A correlation in the Ashkin–Teller model on the Cairo pentagonal lattice

The infinite Cairo pentagonal lattice has sites A to F in each cell (x,y). The bonds are A–B, A–C, A–E(0,−1), B–C(1,0), B–D, B–F(0,−1), C–E, D–E, D–F, E–F(−1,0) and their translates, where a bare letter means cell 0. Each site has an arrow at 0, 1, 2 or 3 right angles. δᵢⱼ is 1 for parallel arrows, oᵢⱼ is 1 for opposite ones, and both are otherwise 0. The Boltzmann weight has a factor (3/4)^δᵢⱼ · (3/2)^oᵢⱼ for each bond. Bound ⟨δᵢⱼ⟩ on sites B and F(0,−1), averaged over the lattice's symmetries, in any periodic Gibbs state.

Bounds are rounded outwards (lower ones down, upper ones up), and the gaps between them come from the printed numbers.

Averaging over lattice symmetries and rotations and reflections of all the spins together keeps a state Gibbs. In a Gibbs state any finite set of free sites has Boltzmann probabilities given its boundary (the Dobrushin–Lanford–Ruelle equations), but the boundary's distribution is unknown. So any quantity's average lies between its least and greatest conditional mean, and terms that average to zero by symmetry may be added to it first. The tables give these conditional means, with one boundary state for each distinct row of means, and in each ⟨X⟩ is the wanted average.

Let site 0 = A be free, with the boundary 1 = B, 2 = C, 3 = E(0,−1). Take X = (δ₀₁ + δ₀₃)/2.
boundary | odds 0:1:2:3 | X
000 | 27:64:216:64 | 27/371
001 | 3:4:12:8 | 7/54
002 | 27:32:54:32 | 81/290
010 | 3:4:12:8 | 1/9
012 | 3:2:3:4 | 1/4
013 | 2:3:4:3 | 5/24
020 | 27:32:54:32 | 27/145
X is least at 000, so ⟨X⟩ ≥ 27/371. X is greatest at 002, so ⟨X⟩ ≤ 81/290.

Let sites 0 = A and 1 = C be free, with the boundary 2 = B, 3 = E(0,−1), 4 = B(−1,0), 5 = E. Take X = (δ₀₂ + δ₀₃ + δ₁₄ + δ₁₅)/4, Y = (δ₂₃ + δ₄₅)/2 and V = (δ₂₅ + δ₃₄)/2. By symmetry ⟨Y⟩ = ⟨V⟩.
boundary | X | Y | V | X + (1/24)(Y − V) | X + (1/7)(Y − V)
0000 | 371/2683 | 1 | 1 | 371/2683 | 0.138
0001 | 0.154 | 1/2 | 1/2 | 0.154 | 0.154
0002 | 0.192 | 1/2 | 1/2 | 0.192 | 0.192
0011 | 0.116 | 1 | 0 | 0.158 | 0.259
0012 | 0.1305 | 1/2 | 0 | 0.151 | 0.202
0013 | 0.1894 | 1/2 | 0 | 0.210 | 0.261
0022 | 0.099 | 1 | 0 | 0.141 | 0.242
0101 | 9/50 | 0 | 0 | 0.180 | 0.180
0102 | 11/51 | 0 | 0 | 0.216 | 0.216
0103 | 1/6 | 0 | 0 | 0.167 | 0.167
0110 | 9/50 | 0 | 1 | 0.1383 | 0.037
0112 | 1/6 | 0 | 1/2 | 0.146 | 0.095
0113 | 11/51 | 0 | 1/2 | 0.195 | 0.144
0123 | 2/13 | 0 | 0 | 0.154 | 0.154
0202 | 145/546 | 0 | 0 | 0.266 | 145/546
0213 | 81/307 | 0 | 0 | 0.264 | 0.264
0220 | 145/546 | 0 | 1 | 0.224 | 0.123
X + (1/24)(Y − V) is least at 0000, so ⟨X⟩ ≥ 371/2683. X + (1/7)(Y − V) is greatest at 0202, so ⟨X⟩ ≤ 145/546.

Using every such identity gives a linear program for the boundary states' probabilities. Each row below adds one set of free sites, which replaces any that it contains. Gaps are relative to |⟨δᵢⱼ⟩ − 1/4|, the distance from random states, which is 0.0727 at the last row's midpoint.
region added | unknowns | ⟨δᵢⱼ⟩ ≥ | ⟨δᵢⱼ⟩ ≤ | gap | time
each single site | 21 | 0.072 | 0.280 | 286% | 0.01 s
A, C | 32 | 0.138 | 0.266 | 176% | 0.01 s
A, B | 154 | 0.161 | 0.198 | 51% | 0.04 s
A, B, C(1,0) | 306 | 0.163 | 0.195 | 44% | 0.2 s
A, B, D | 834 | 0.172 | 0.183 | 15% | 1 s
F(−1,−1), B(−1,0), A, C | 816 | 0.1736 | 0.1811 | 10% | 3 s

In row 3, the range is [0.115, 0.265] from one region and its own symmetries alone, the same with identities between single sites and [0.160, 0.198] with those between pairs. The largest shifts, in total variation, that each neighbour alone can cause in a site's distribution sum to as much as 4×0.21086 ≈ 0.843, so Dobrushin's criterion proves the Gibbs state unique. With the weight (3/4)^(δᵢⱼ) changed to w^(δᵢⱼ), row 3 gives [0.088, 0.137] at w = 2/5, [0.128, 0.174] at w = 3/5, [0.179, 0.212] at w = 5/6 and [0.196, 0.224] at w = 10/11.